Which types of cubic operator raise the lower bound

Example 1: the radical anion of thioacetaldehyde with its C1–C2 bond stretched to 2.95 Å, in the valence orbitals of 6-31G

C₂H₄S⁻, the radical anion of thioacetaldehyde (SMILES CC=S, with its heavy atoms numbered from the left), with its C1–C2 bond stretched from 1.49 to 2.95 Å. Its nuclei are fixed at these points, in Å:
C1 −0.086 0.838 −2.493
C2 0.123 −0.807 −0.053
S 0.02 −0.096 1.493
H4 0.485 0.392 −3.321
H5 −1.124 0.963 −2.856
H6 0.311 1.836 −2.299
H7 −0.211 −1.841 −0.138
We keep 19 electrons in 16 localized ROHF/6-31G valence orbitals of the doublet, freeze 14 core electrons and leave out everything beyond the span of the intrinsic atomic orbitals (built on a minimal ANO-RCC basis). Filled in Hartree–Fock: 1 = σ(C1–H4), 2 = σ(C1–H5), 3 = σ(C1–H6), 4 = sp(C2), 5 = σ(C2–S), 6 = π(C2–S), 7 = σ(C2–H7), 8 = s(S), 9 = p(S). Half filled: 10 = sp(C1). Empty: 11 = σ*(C1–H4), 12 = σ*(C1–H5), 13 = σ*(C1–H6), 14 = σ*(C2–S), 15 = π*(C2–S), 16 = σ*(C2–H7).

H is the Hamiltonian in these orbitals, defined by its integrals rounded to doubles, and E₀ is its lowest doublet energy, in this finite basis and not the continuum. Energies are in millihartree, measured from the Hartree–Fock energy, rounded to −475.33824 hartree. Hartree–Fock means the solution that our iterations reach, which need not be the lowest. Bounds are proved, rounding errors included, and other numbers are only computed. The bounds are rounded outwards, and the windows between them come from the printed numbers, as do percentages. A solve can stop short of its optimum, usually by under 0.1 millihartree, so two solves of the same program can differ slightly.

A lower bound L comes from a semidefinite program that writes H − L as a sum of squares, plus terms that vanish at this electron number and spin. The P, Q and G conditions supply the squares O†O in which O is a sum of terms a_p a_q (P), of terms a†_p a†_q (Q), or of terms a†_p a_q and a constant (G). The T2′ condition supplies (C + u)†(C + u) + (C + v)(C + v)†, whose three-body parts cancel. Here C is a sum of cubic terms a†_p a_q a_r, and u and v are sums of single annihilators. We take the state with S_z = S, and use the terms of T2′ that change S_z by ½. The dual program minimizes the energy over one- and two-electron density matrices that give the vanishing terms a zero mean and no allowed square a negative one. No real state need have these relaxed density matrices. A square's mean is a quadratic form in its coefficients, so each condition says that this form's matrix has no negative eigenvalue. To write it, we normal-order the terms with respect to Hartree–Fock, and count distinct products of spin-orbital operators as orthonormal.

An upper bound comes from a trial state, for which we try two or more choices of orbitals and starting point, suggested by a rough solve with T2′, and keep the most promising. Apart from the bound, we compute the state's second-order perturbation correction, from a random sample of its terms if there are too many to sum.

A selected-CI trial state of about 1 million determinants in localized orbitals gives E₀ ≤ −144.9, and second-order perturbation theory would lower its energy by 0.03. P, Q and G give E₀ ≥ −194.8, so the window between the bounds is 49.9 wide.

The whole T2′ matrix has rows for 16³ = 4096 index triples pqr. It gives E₀ ≥ −146.9, a window of 2.0. We now build it up by type, with u and v ranging over all orbitals. We sort the orbitals into classes: π = 6 (filled π); Π = 15 (empty π); f = 1–5, 7–9 (other filled); h = 10 (half filled); e = 11–14, 16 (other empty). A pattern such as e†πe stands for the terms a†_p a_q a_r with p in e, one of q and r in π and the other in e, and ∗ is any orbital. Each round tries adding each of several patterns, and keeps the one that gains most. We stop after 11 rounds, or sooner if we have 94% of the whole matrix's gain or fewer than three candidates.

Before trying a change, we find the lowest and the fifth-lowest eigenvalue of the enlarged T2′ matrix at the present relaxed density matrices, in thousandths. A negative eigenvalue is a violation, and any above −0.05 is shown as 0.

We consider the patterns with at most one ∗. A round's candidates are those that hold under 45% of all triples and would add something, counting as one any that would add the same triples. If that makes 20 or more, we cut them down to those that would add at least 10% to our triples, or at least 2% of all triples. If there are more than twelve candidates, we make a quick estimate of the lowest eigenvalue with each, and try the seven with the lowest estimates, and four others at random.

Round 1. We try 11 of the 115 candidates.
pattern | new triples | lowest eigenvalue | fifth
Π†πΠ | 2 | 0 | 0
Π†he | 10 | 0 | 0
f†fh | 128 | −3.9 | −1.8
f†f∗ | 1536 | −10.4 | −8.5
f†e∗ | 1080 | −13.3 | −7.0
e†f∗ | 960 | −9.3 | −7.0
e†e∗ | 675 | −6.4 | −6.2
∗†πΠ | 32 | −7.2 | 0
∗†ff | 1024 | −11.8 | −5.1
∗†fh | 256 | −4.9 | −2.8
∗†fe | 1280 | −8.8 | −8.3
Gains (here and below, from the unrounded bounds), largest first: ∗†fe 12.5, f†f∗ 9.0, f†e∗ 7.9, e†f∗ 7.1, e†e∗ 5.4, ∗†ff 5.2, ∗†fh 0.26, f†fh 0.07, ∗†πΠ 0.03, Π†πΠ 0.00, Π†he 0.00.
We add ∗†fe, which makes 1280 triples and gives E₀ ≥ −182.4, a window of 37.5.

Round 2, with ∗†fe. We try 11 of the 28 candidates.
pattern | new triples | lowest eigenvalue | fifth
π†f∗ | 112 | −2.4 | −1.8
Π†f∗ | 112 | −3.8 | −2.3
f†h∗ | 248 | −7.7 | −4.0
f†ee | 200 | −10.1 | −8.9
f†e∗ | 440 | −12.4 | −10.8
h†f∗ | 112 | −5.5 | −3.9
e†ff | 320 | −9.4 | −8.1
e†f∗ | 560 | −12.2 | −11.0
e†e∗ | 275 | −2.9 | −2.5
∗†ff | 1024 | −11.8 | −9.3
∗†ee | 400 | −11.0 | −9.5
Gains, largest first: ∗†ff 11.6, f†e∗ 8.7, ∗†ee 7.9, e†f∗ 7.7, f†h∗ 4.8, e†ff 4.8, f†ee 4.7, h†f∗ 2.3, e†e∗ 2.2, Π†f∗ 1.6, π†f∗ 0.97.
We add ∗†ff, which makes 2304 triples and gives E₀ ≥ −170.7, a window of 25.8.

Round 3, with ∗†fe and ∗†ff. We try 11 of the 22 candidates.
pattern | new triples | lowest eigenvalue | fifth
f†πf | 128 | −1.9 | −1.0
f†f∗ | 384 | −3.7 | −2.2
f†h∗ | 248 | −4.1 | −2.2
f†ee | 200 | −1.7 | −1.2
e†f∗ | 240 | −4.0 | −3.1
e†h∗ | 155 | −5.0 | −3.6
∗†πf | 256 | −3.2 | −1.8
∗†Πf | 256 | −4.1 | −2.4
∗†fh | 256 | −5.8 | −3.8
∗†he | 160 | −4.2 | −2.8
∗†ee | 400 | −3.8 | −3.1
Gains, largest first: ∗†fh 6.5, ∗†ee 5.7, e†h∗ 4.5, ∗†he 3.9, e†f∗ 3.4, f†h∗ 3.3, ∗†Πf 2.8, f†f∗ 2.3, ∗†πf 1.8, f†ee 1.7, f†πf 0.33.
We add ∗†fh, which makes 2560 triples and gives E₀ ≥ −164.2, a window of 19.3.

Round 4, with ∗†fe, ∗†ff and ∗†fh. We try 11 of the 19 candidates.
pattern | new triples | lowest eigenvalue | fifth
f†π∗ | 248 | −3.6 | −2.1
f†Π∗ | 248 | −4.3 | −2.0
f†f∗ | 256 | −4.1 | −1.6
f†ee | 200 | −0.9 | −0.6
f†e∗ | 440 | −2.6 | −1.9
e†f∗ | 160 | −1.5 | −0.5
e†e∗ | 275 | −3.0 | −2.2
∗†πf | 256 | −3.4 | −2.0
∗†Πf | 256 | −4.1 | −2.2
∗†he | 160 | −3.7 | −3.0
∗†ee | 400 | −2.2 | −1.7
Gains, largest first: ∗†ee 3.6, ∗†he 3.3, f†e∗ 3.2, e†e∗ 3.1, ∗†Πf 2.9, ∗†πf 2.5, f†Π∗ 1.9, f†π∗ 1.2, f†ee 1.1, f†f∗ 0.98, e†f∗ 0.30.
We add ∗†ee, which makes 2960 triples and gives E₀ ≥ −160.6, a window of 15.7.

Round 5, with ∗†fe, ∗†ff, ∗†fh and ∗†ee. We try 11 of the 16 candidates.
pattern | new triples | lowest eigenvalue | fifth
f†π∗ | 248 | −3.4 | −2.0
f†Π∗ | 248 | −4.2 | −2.0
f†f∗ | 256 | −3.9 | −1.5
e†π∗ | 155 | −1.5 | −0.7
e†Π∗ | 155 | −1.6 | −0.9
e†f∗ | 160 | −1.0 | −0.4
e†e∗ | 150 | −2.7 | −1.1
∗†πf | 256 | −3.0 | −2.0
∗†πe | 160 | −3.3 | −1.7
∗†Πf | 256 | −4.4 | −2.2
∗†he | 160 | −3.1 | −1.8
Gains, largest first: ∗†he 3.2, ∗†Πf 2.7, ∗†πf 2.5, f†Π∗ 2.0, f†π∗ 1.2, ∗†πe 1.2, f†f∗ 1.0, e†e∗ 0.90, e†Π∗ 0.53, e†π∗ 0.49, e†f∗ 0.26.
We add ∗†he, which makes 3120 triples and gives E₀ ≥ −157.4, a window of 12.5.

Round 6, with ∗†fe, ∗†ff, ∗†fh, ∗†ee and ∗†he. We try 11 of the 14 candidates.
pattern | new triples | lowest eigenvalue | fifth
f†πf | 128 | −2.2 | −1.1
f†π∗ | 248 | −3.1 | −1.9
f†Π∗ | 248 | −3.7 | −2.2
f†f∗ | 256 | −3.6 | −1.4
f†e∗ | 160 | −2.3 | −1.3
e†Π∗ | 155 | −1.3 | −0.9
e†f∗ | 160 | −0.9 | −0.4
∗†πf | 256 | −2.7 | −2.0
∗†πe | 160 | −2.8 | −1.6
∗†Πf | 256 | −4.0 | −1.8
∗†Πe | 160 | −2.5 | −1.6
Gains, largest first: ∗†Πf 2.6, ∗†πf 2.5, ∗†Πe 2.3, f†Π∗ 2.0, f†π∗ 1.1, ∗†πe 1.1, f†f∗ 0.89, f†e∗ 0.63, e†Π∗ 0.50, f†πf 0.48, e†f∗ 0.24.
We add ∗†Πf, which makes 3376 triples and gives E₀ ≥ −154.8, a window of 9.9.

Round 7, with ∗†fe, ∗†ff, ∗†fh, ∗†ee, ∗†he and ∗†Πf.
pattern | new triples | lowest eigenvalue | fifth
f†πf | 128 | −3.9 | −1.1
f†π∗ | 248 | −5.9 | −2.0
f†Π∗ | 120 | −3.4 | −2.1
f†e∗ | 160 | −3.1 | −1.4
e†π∗ | 155 | −2.7 | −0.5
e†e∗ | 100 | −2.4 | −0.6
∗†πf | 256 | −4.5 | −1.9
∗†πe | 160 | −3.7 | −2.1
∗†Πe | 160 | −2.7 | −2.1
Gains, largest first: ∗†Πe 2.4, ∗†πf 2.0, f†Π∗ 1.7, f†π∗ 1.5, ∗†πe 1.3, f†e∗ 0.67, e†π∗ 0.54, f†πf 0.52, e†e∗ 0.33.
We add ∗†Πe, which makes 3536 triples and gives E₀ ≥ −152.4, a window of 7.5.

Round 8, with ∗†fe, ∗†ff, ∗†fh, ∗†ee, ∗†he, ∗†Πf and ∗†Πe.
pattern | new triples | lowest eigenvalue | fifth
f†πf | 128 | −2.2 | −0.3
f†π∗ | 248 | −3.7 | −1.1
e†π∗ | 155 | −0.7 | −0.3
∗†πf | 256 | −2.6 | −1.3
∗†πe | 160 | −1.8 | −1.0
Gains, largest first: ∗†πf 1.4, f†π∗ 1.1, ∗†πe 0.86, f†πf 0.34, e†π∗ 0.29.
We add ∗†πf, which makes 3792 triples and gives E₀ ≥ −151.0, a window of 6.1.

So 93% of the triples gain 43.8 of the possible 47.9, or 91%.

Example 2: H₄⁻ as a rhombus with sides of 1.45 Å and an angle of 85° at atoms 1 and 3 (doublet), in cc-pVDZ

The definitions and methods carry over from above, with every symbol now referring to this example.

H₄⁻, as a rhombus with sides of 1.45 Å and an angle of 85° at atoms 1 and 3. Its nuclei are fixed at these points, in Å:
H1 0 0 1.069
H2 0 0.98 0
H3 0 0 −1.069
H4 0 −0.98 0
We keep all 5 electrons in 20 localized ROHF/cc-pVDZ orbitals of the doublet. Filled in Hartree–Fock: 1 = σ(H2–H1–H4), 2 = σ(H2–H3–H4). Half filled: 3 = s(H2) − s(H4). Empty: 4 = s(H1) − s(H2) + s(H3) − s(H4). Outer (empty, and beyond the valence shells): 5–8 = s, px, py, pz on H1; 9–12 = s, px, py, pz on H2; 13–16 = s, px, py, pz on H3; 17–20 = s, px, py, pz on H4.

Energies are in millihartree, measured from the Hartree–Fock energy, rounded to −1.99126 hartree.

A selected-CI trial state of about 20,000 determinants in natural orbitals gives E₀ ≤ −99.49, and second-order perturbation theory would lower its energy by less than 0.01. P, Q and G give E₀ ≥ −109.15, so the window between the bounds is 9.66 wide.

The whole T2′ matrix has rows for 20³ = 8000 index triples pqr. It gives E₀ ≥ −99.77, a window of 0.28. We now build it up by type, with u and v ranging over all orbitals. We sort the orbitals into classes: f = 1, 2 (filled); h = 3 (half filled); e = 4 (empty valence); o = 5–20 (outer). A pattern such as o†fo stands for the terms a†_p a_q a_r with p in o, one of q and r in f and the other in o, and ∗ is any orbital. Each round tries adding each of several patterns, and keeps the one that gains most per new triple.

We consider the patterns with at most one ∗. If there are more than twelve candidates, we make a quick estimate of the lowest eigenvalue with each, and try the seven with the lowest ratio of that to (new triples)^0.6, and four others at random.

Round 1. We try 11 of the 63 candidates.
pattern | new triples | lowest eigenvalue | fifth
f†f∗ | 152 | −4.4 | 0
f†h∗ | 78 | −1.7 | 0
h†f∗ | 76 | −4.0 | 0
h†ho | 32 | 0 | 0
e†fh | 4 | 0 | 0
o†ho | 512 | −0.2 | 0
o†h∗ | 624 | −0.2 | −0.1
∗†ff | 80 | −0.4 | 0
∗†fh | 80 | −1.6 | 0
∗†fe | 80 | −0.1 | 0
∗†fo | 1280 | −0.4 | −0.2
Gains (here and below, from the unrounded bounds), largest first: f†f∗ 0.15, ∗†fo 0.13, h†f∗ 0.01, f†h∗ 0.00, h†ho 0.00, e†fh 0.00, o†ho 0.00, o†h∗ 0.00, ∗†ff 0.00, ∗†fh 0.00, ∗†fe 0.00.
We add f†f∗, which makes 152 triples and gives E₀ ≥ −109.00, a window of 9.51.

Round 2, with f†f∗. We try 11 of the 43 candidates.
pattern | new triples | lowest eigenvalue | fifth
f†ho | 64 | −0.5 | 0
h†fo | 64 | −0.2 | 0
h†f∗ | 76 | −4.9 | −1.9
h†h∗ | 39 | −13.6 | −1.4
h†e∗ | 39 | −5.9 | −0.5
e†f∗ | 76 | −5.4 | −0.6
e†oo | 256 | 0 | 0
∗†ff | 72 | −7.1 | −1.2
∗†fh | 72 | −5.4 | −1.3
∗†fe | 72 | −1.8 | 0
∗†he | 40 | −4.3 | −1.2
Gains, largest first: h†h∗ 0.66, ∗†ff 0.40, h†e∗ 0.39, h†f∗ 0.35, ∗†fh 0.32, ∗†he 0.26, ∗†fe 0.07, e†f∗ 0.04, f†ho 0.01, h†fo 0.01, e†oo 0.00.
We add h†h∗, which makes 191 triples and gives E₀ ≥ −108.33, a window of 8.84.

Round 3, with f†f∗ and h†h∗. We try 11 of the 38 candidates.
pattern | new triples | lowest eigenvalue | fifth
f†ho | 64 | −2.9 | 0
f†e∗ | 70 | −3.4 | −0.1
h†fo | 64 | −0.9 | 0
h†f∗ | 72 | −1.5 | 0
h†o∗ | 352 | −3.9 | 0
e†f∗ | 76 | −3.4 | −0.4
e†e∗ | 39 | −2.3 | 0
o†ff | 64 | −1.3 | −0.1
∗†ff | 72 | −4.1 | −0.8
∗†fe | 72 | −3.0 | 0
∗†ee | 20 | −2.0 | 0
Gains, largest first: ∗†ff 0.55, h†o∗ 0.35, e†f∗ 0.35, ∗†fe 0.27, f†e∗ 0.22, e†e∗ 0.17, o†ff 0.16, f†ho 0.14, ∗†ee 0.08, h†fo 0.06, h†f∗ 0.06.
We add ∗†ff, which makes 263 triples and gives E₀ ≥ −107.78, a window of 8.29.

Round 4, with f†f∗, h†h∗ and ∗†ff. We try 11 of the 35 candidates.
pattern | new triples | lowest eigenvalue | fifth
f†h∗ | 70 | −2.6 | −1.1
f†e∗ | 70 | −2.7 | −0.3
f†o∗ | 640 | −8.6 | −0.8
h†e∗ | 37 | −1.8 | −0.1
h†oo | 256 | −0.4 | 0
e†ho | 32 | −0.4 | 0
e†h∗ | 39 | −2.8 | −0.1
e†e∗ | 39 | −1.5 | −0.4
o†eo | 512 | −1.7 | −0.6
∗†fe | 72 | −2.0 | −0.3
∗†eo | 640 | −2.2 | −0.9
Gains, largest first: f†o∗ 1.2, ∗†eo 0.67, o†eo 0.53, f†h∗ 0.49, e†h∗ 0.43, ∗†fe 0.32, f†e∗ 0.29, e†e∗ 0.21, e†ho 0.04, h†oo 0.03, h†e∗ 0.02.
We add e†h∗, which makes 302 triples and gives E₀ ≥ −107.35, a window of 7.86.

Round 5, with f†f∗, h†h∗, ∗†ff and e†h∗. We try 11 of the 32 candidates.
pattern | new triples | lowest eigenvalue | fifth
f†h∗ | 70 | −3.4 | −0.8
f†e∗ | 70 | −2.3 | −0.4
f†o∗ | 640 | −8.3 | −0.7
h†fo | 64 | −0.3 | −0.1
h†e∗ | 37 | −1.8 | −0.3
e†f∗ | 68 | −2.3 | −0.3
e†e∗ | 37 | −2.1 | −0.4
e†o∗ | 352 | −1.8 | −0.3
o†fo | 1024 | −2.8 | −0.8
o†he | 32 | −0.8 | −0.1
∗†fe | 72 | −2.1 | −0.6
Gains, largest first: o†fo 1.4, f†o∗ 1.3, f†h∗ 0.45, ∗†fe 0.45, e†f∗ 0.28, e†o∗ 0.27, f†e∗ 0.25, e†e∗ 0.24, o†he 0.21, h†fo 0.06, h†e∗ 0.05.
We add o†he, which makes 334 triples and gives E₀ ≥ −107.15, a window of 7.66.

Round 6, with f†f∗, h†h∗, ∗†ff, e†h∗ and o†he. We try 11 of the 28 candidates.
pattern | new triples | lowest eigenvalue | fifth
f†h∗ | 70 | −3.7 | −0.9
f†eo | 64 | −1.3 | −0.1
f†e∗ | 70 | −2.2 | −0.3
f†o∗ | 640 | −8.1 | −0.7
h†fo | 64 | −0.3 | 0
h†e∗ | 37 | −1.6 | −0.3
e†f∗ | 68 | −2.1 | −0.3
e†e∗ | 37 | −1.9 | −0.5
o†fh | 64 | −2.0 | −0.5
o†h∗ | 592 | −2.5 | −1.0
∗†fo | 1152 | −3.9 | −1.0
Gains, largest first: o†h∗ 1.8, ∗†fo 1.8, f†o∗ 1.3, o†fh 0.84, f†h∗ 0.46, e†f∗ 0.27, e†e∗ 0.24, f†e∗ 0.22, f†eo 0.09, h†e∗ 0.07, h†fo 0.06.
We add o†fh, which makes 398 triples and gives E₀ ≥ −106.31, a window of 6.82.

Round 7, with f†f∗, h†h∗, ∗†ff, e†h∗, o†he and o†fh. We try 11 of the 25 candidates.
pattern | new triples | lowest eigenvalue | fifth
f†ho | 64 | −1.4 | −0.1
f†h∗ | 70 | −4.8 | −1.0
f†eo | 64 | −1.6 | −0.1
f†e∗ | 70 | −2.2 | −0.4
f†oo | 512 | −2.6 | −0.1
f†o∗ | 640 | −7.8 | −0.8
h†f∗ | 68 | −1.1 | −0.2
e†f∗ | 68 | −2.2 | −0.2
e†o∗ | 352 | −2.0 | −0.3
o†ho | 512 | −1.1 | −0.3
∗†fe | 72 | −1.9 | −0.5
Gains, largest first: f†o∗ 1.3, ∗†fe 1.0, o†ho 0.59, f†h∗ 0.58, e†f∗ 0.35, f†e∗ 0.28, f†oo 0.27, e†o∗ 0.27, f†ho 0.16, h†f∗ 0.14, f†eo 0.13.
We add ∗†fe, which makes 470 triples and gives E₀ ≥ −105.31, a window of 5.82.

Round 8, with f†f∗, h†h∗, ∗†ff, e†h∗, o†he, o†fh and ∗†fe. We try 11 of the 20 candidates.
pattern | new triples | lowest eigenvalue | fifth
f†ho | 64 | −1.5 | −0.1
f†h∗ | 70 | −4.4 | −1.0
f†eo | 64 | −1.7 | −0.3
f†e∗ | 70 | −1.9 | −0.7
f†o∗ | 640 | −6.4 | −1.1
h†fo | 64 | −0.8 | −0.2
h†o∗ | 352 | −2.5 | −0.2
e†fo | 64 | −1.2 | −0.1
o†eo | 512 | −1.1 | −0.6
∗†fo | 1152 | −3.8 | −1.0
∗†ho | 576 | −2.4 | −0.6
Gains, largest first: ∗†fo 2.1, f†o∗ 1.2, ∗†ho 0.84, f†h∗ 0.59, o†eo 0.53, f†e∗ 0.44, h†o∗ 0.41, f†eo 0.31, e†fo 0.23, f†ho 0.19, h†fo 0.14.
We add f†h∗, which makes 540 triples and gives E₀ ≥ −104.73, a window of 5.24.

Round 9, with f†f∗, h†h∗, ∗†ff, e†h∗, o†he, o†fh, ∗†fe and f†h∗. We try 11 of the 17 candidates.
pattern | new triples | lowest eigenvalue | fifth
f†eo | 64 | −1.9 | −0.3
f†e∗ | 66 | −2.1 | −0.5
f†oo | 512 | −2.1 | −0.3
f†o∗ | 576 | −4.8 | −0.8
h†o∗ | 352 | −2.1 | −0.2
e†fo | 64 | −1.2 | −0.1
o†fo | 1024 | −2.4 | −0.7
o†ho | 512 | −1.7 | −0.4
o†e∗ | 528 | −0.9 | −0.5
∗†fo | 1152 | −3.6 | −0.9
∗†eo | 640 | −2.9 | −0.8
Gains, largest first: ∗†fo 2.1, o†fo 1.6, f†o∗ 1.2, ∗†eo 1.0, o†ho 0.84, o†e∗ 0.57, f†oo 0.46, f†e∗ 0.43, h†o∗ 0.36, f†eo 0.33, e†fo 0.24.
We add f†e∗, which makes 606 triples and gives E₀ ≥ −104.30, a window of 4.81.

Round 10, with f†f∗, h†h∗, ∗†ff, e†h∗, o†he, o†fh, ∗†fe, f†h∗ and f†e∗. We try 11 of the 14 candidates.
pattern | new triples | lowest eigenvalue | fifth
f†oo | 512 | −3.9 | −0.6
h†fo | 64 | −0.6 | −0.1
h†o∗ | 352 | −2.4 | −0.1
e†fo | 64 | −0.2 | −0.1
e†oo | 256 | −0.3 | −0.1
e†o∗ | 352 | −0.4 | −0.2
o†fo | 1024 | −2.8 | −0.9
o†ho | 512 | −1.8 | −0.5
o†h∗ | 528 | −1.8 | −0.7
o†eo | 512 | −0.7 | −0.3
∗†fo | 1152 | −3.3 | −1.0
Gains, largest first: ∗†fo 2.3, o†fo 1.9, o†h∗ 1.4, f†oo 1.1, o†ho 0.86, h†o∗ 0.45, o†eo 0.45, e†o∗ 0.19, h†fo 0.13, e†fo 0.10, e†oo 0.04.
We add o†h∗, which makes 1134 triples and gives E₀ ≥ −102.91, a window of 3.42.

Round 11, with f†f∗, h†h∗, ∗†ff, e†h∗, o†he, o†fh, ∗†fe, f†h∗, f†e∗ and o†h∗.
pattern | new triples | lowest eigenvalue | fifth
f†oo | 512 | −3.1 | −0.6
h†oo | 256 | −0.5 | 0
h†o∗ | 352 | −1.9 | −0.1
e†oo | 256 | −0.1 | −0.1
e†o∗ | 352 | −0.2 | −0.1
o†fo | 1024 | −2.4 | −0.6
o†eo | 512 | −0.4 | −0.2
o†e∗ | 528 | −0.4 | −0.2
∗†fo | 1152 | −2.8 | −0.6
∗†eo | 576 | −0.9 | −0.3
Gains, largest first: ∗†fo 2.2, o†fo 1.9, f†oo 0.96, ∗†eo 0.55, o†e∗ 0.41, h†o∗ 0.40, o†eo 0.36, e†o∗ 0.27, h†oo 0.12, e†oo 0.08.
We add ∗†fo, which makes 2286 triples and gives E₀ ≥ −100.75, a window of 1.26.

So 29% of the triples gain 8.40 of the possible 9.38, or 90%.